3-state Potts model on the sodalite net, with J₁, J₃ and J₄

The infinite sodalite net has sites (2,1,0), (1,2,0), (2,0,1), (0,2,1), (1,0,2), (0,1,2), repeated with periods (2,2,2), (2,−2,2) and (−2,2,2), with metric R² = x² + y² + z². Each site has one of 3 colours s, and H = Σ J δ(sᵢ, sⱼ), counting each pair once, with couplings labelled by symmetry class.

class | R² | example | pairs per site
1 | 2 | (2,1,0) to (1,2,0) | 2
3 | 6 | (1,2,0) to (2,0,1) | 4
4 | 8 | (2,1,0) to (0,1,2) | 2

Bound the ground-state energy per site, E₀, for (J₁, J₃, J₄) = (−5, 1, 1), (3, 1, 2), (5, 1, 5) and (10, 2, 3).

With spatial averages P = ⟨δ(sᵢ, sⱼ)⟩, the energy per site is E = 2J₁P₁ + 4J₃P₃ + 2J₄P₄. An inequality that holds in every state of a small cluster can be averaged over all the cluster's symmetry images. That makes it a linear constraint on these moments in any configuration, periodic or not. Below, a, b, c, … are the values on a cluster's sites, in order, and brackets give the classes of their pairs. Each step adds a constraint that the last optimum violates, and minimizes E again. The steps were picked from a wider search, with the final certificate known.

For (−5, 1, 1), E = −10P₁ + 4P₃ + 2P₄. Term by term, E ≥ −10 at the moments (P₁, P₃, P₄) = (1, 0, 0).
On the triangle a (2,1,0), b (1,2,0), c (2,0,1) [ab, ac in class 1; bc in 3], weights −1, 1, 1 give ⟨Σ N²⟩ = 3 − 4P₁ + 2P₃ ≥ 1, or L₁ = 1 − 2P₁ + P₃ ≥ 0. Here N is the total weight of the sites of one colour, and 3 integers with a given sum have the least Σ N² when as equal as possible. It was −1 at the last optimum; now linear programming gives E ≥ −6 at (1, 1, 0).
On the right triangle a (2,1,0), b (2,0,1), c (0,2,1) [ab in 1; ac in 3; bc in 4], weights −1, 1, 1 give ⟨Σ N²⟩ = 3 − 2P₁ − 2P₃ + 2P₄ ≥ 1, or L₂ = 1 − P₁ − P₃ + P₄ ≥ 0. It was −1; now E ≥ −16/3 at (2/3, 1/3, 0).
The certificate is E + 16/3 = (14/3)L₁ + (2/3)L₂ + (4/3)P₄, in which no term is negative. From above, a search of periodic cells suggests colour 1 at (2,0,1), (1,0,2), (3,0,2), (0,1,2), (0,3,2), (2,0,3); otherwise colour 2, with periods (4,0,0), (0,4,0), (0,0,4) (12-site cell). Per cell 16 of 24, 16 of 48 and 0 of 24 pairs are alike, which matches the optimum, so E₀ = −16/3.
Relative to the ordering energy (a uniformly random configuration’s energy minus this one’s), −4/3 + 16/3 = 4, the gap went 117%, 17%, 0, and dropping one constraint reopens it to 117% (L₁) or 17% (L₂). For general couplings the multipliers are (4J₃ − 2J₁)/3 on L₁, (−2J₁ − 8J₃)/3 on L₂ and (2J₁ + 8J₃ + 6J₄)/3 on P₄. Varying J₄ alone, the proof holds for J₄ ≥ 1/3. Below 1/3 the structure is beaten by colour 1 everywhere, with moments (1, 1, 1).

For (3, 1, 2), E = 6P₁ + 4P₃ + 4P₄. With L₁ and L₂, E ≥ 0 at (0, 0, 0).
On the rectangle a (2,1,0), b (2,0,1), c (0,2,1), d (0,1,2) [ab, cd in 1; ac, bd in 3; ad, bc in 4], unit weights give ⟨Σ N²⟩ = 4 + 4P₁ + 4P₃ + 4P₄ ≥ 4+1+1, or L₃ = −1 + 2P₁ + 2P₃ + 2P₄ ≥ 0. It was −1; now E ≥ 2 at (0, 0, 1/2).
On a (2,1,0), b (1,2,0), c (2,0,1), d (0,2,1), e (1,0,2) [ab, ac, bd, ce in 1; ad, ae, bc, de in 3; be, cd in 4], unit weights give ⟨Σ N²⟩ = 5 + 8P₁ + 8P₃ + 4P₄ ≥ 4+4+1, or L₄ = −1 + 2P₁ + 2P₃ + P₄ ≥ 0. It was −1/2, but (0, 1/2, 0) still reaches 2.
On a (2,1,0), b (1,2,0), c (2,0,1), d (0,2,1), e (1,0,2), with [ab] for δ(a, b), add these lines, whose means follow the arrows:
  2([ab] + [ac] + [bd] + [ce]) → 8P₁
  2[bc] + [ad] + [ae] + [de] → 5P₃
  2([be] + [cd]) → 4P₄
Over 3⁵ states the least sum is 3, so L₅ = −3 + 8P₁ + 5P₃ + 4P₄ ≥ 0. It was −1/2; now E ≥ 7/3 at (1/6, 1/3, 0).
The certificate is E − 7/3 = (1/3)L₄ + (2/3)L₅ + P₄. Take colour 1 at (2,1,0), (0,2,1), (0,3,2), (0,2,3); colour 2 at (1,2,0), (3,2,0), (2,0,1), (2,0,3); otherwise colour 3, with periods (4,0,0), (0,4,0), (0,0,4) (12-site cell). Per cell 4 of 24, 16 of 48 and 0 of 24 pairs are alike, which matches the optimum, so E₀ = 7/3.
Relative to the ordering energy, 14/3 − 7/3 = 7/3, the gap went 100%, 14%, 14%, 0, and dropping one constraint reopens it to 14% (L₅). Dropping just L₄ costs nothing. As P₃ = 1/3 + (4/3)L₄ − (1/3)L₅, any configuration within ε of E₀ has 1/3 − (1/2)ε ≤ P₃ ≤ 1/3 + 4ε.

For (5, 1, 5), E = 10P₁ + 4P₃ + 10P₄. With L₁ to L₅, E ≥ 12/5 at (0, 3/5, 0).
On the regular hexagon a (2,1,0), b (1,2,0), c (2,0,1), d (0,2,1), e (1,0,2), f (0,1,2), add:
  2([ab] + [ac] + [bd] + [ce] + [df] + [ef]) → 12P₁
  [ad] + [ae] + [bc] + [bf] + [cf] + [de] → 6P₃
  2([af] + [be] + [cd]) → 6P₄
Over 3⁶ states the least sum is 4, so L₆ = −2 + 6P₁ + 3P₃ + 3P₄ ≥ 0. It was −1/5; now E ≥ 8/3 at (0, 2/3, 0).
The certificate is E − 8/3 = (4/3)L₆ + 2P₁ + 6P₄. Take colour 1 at (0,2,1), (2,0,3); colour 2 at (1,2,0), (3,2,0), (2,0,1), (0,1,2), (0,3,2); otherwise colour 3, with periods (4,0,0), (0,4,0), (0,0,4) (12-site cell). Per cell 0 of 24, 32 of 48 and 0 of 24 pairs are alike, which matches the optimum, so E₀ = 8/3.
Relative to the ordering energy, 8 − 8/3 = 16/3, the gap went 5.0%, 0, and dropping one constraint reopens it to 5.0% (L₆). The simpler choice of colour 1 at (1,2,0), (1,0,2); colour 2 at (2,1,0), (0,1,2); otherwise colour 3, with periods (2,2,2), (2,−2,2), (−2,2,2) (6-site cell) has moments (0, 0, 1), so the certificate's nonzero terms are L₆ = 1 and P₄ = 1, and it lies (4/3)·1 + 6·1 = 22/3 above the lower bound.

For (10, 2, 3), E = 20P₁ + 8P₃ + 6P₄. With L₁ to L₆, E ≥ 14/3 at (0, 1/3, 1/3).
The certificate is E − 14/3 = 2L₄ + (4/3)L₆ + 8P₁. Take colour 1 where 2x + y ≡ 0 mod 4; colour 2 for 2; otherwise colour 3 (12-site cell). Per cell 0 of 24, 16 of 48 and 8 of 24 pairs are alike, which matches the optimum, so E₀ = 14/3.
Relative to the ordering energy, 34/3 − 14/3 = 20/3, dropping one constraint reopens the gap to 2.5% (L₄). Dropping just L₆ costs nothing. As P₄ = 1/3 − L₄ + (2/3)L₆ − 2P₁, any configuration within ε of E₀ has 1/3 − (1/2)ε ≤ P₄ ≤ 1/3 + (1/2)ε.

The searches whose results were kept took 0.4 s.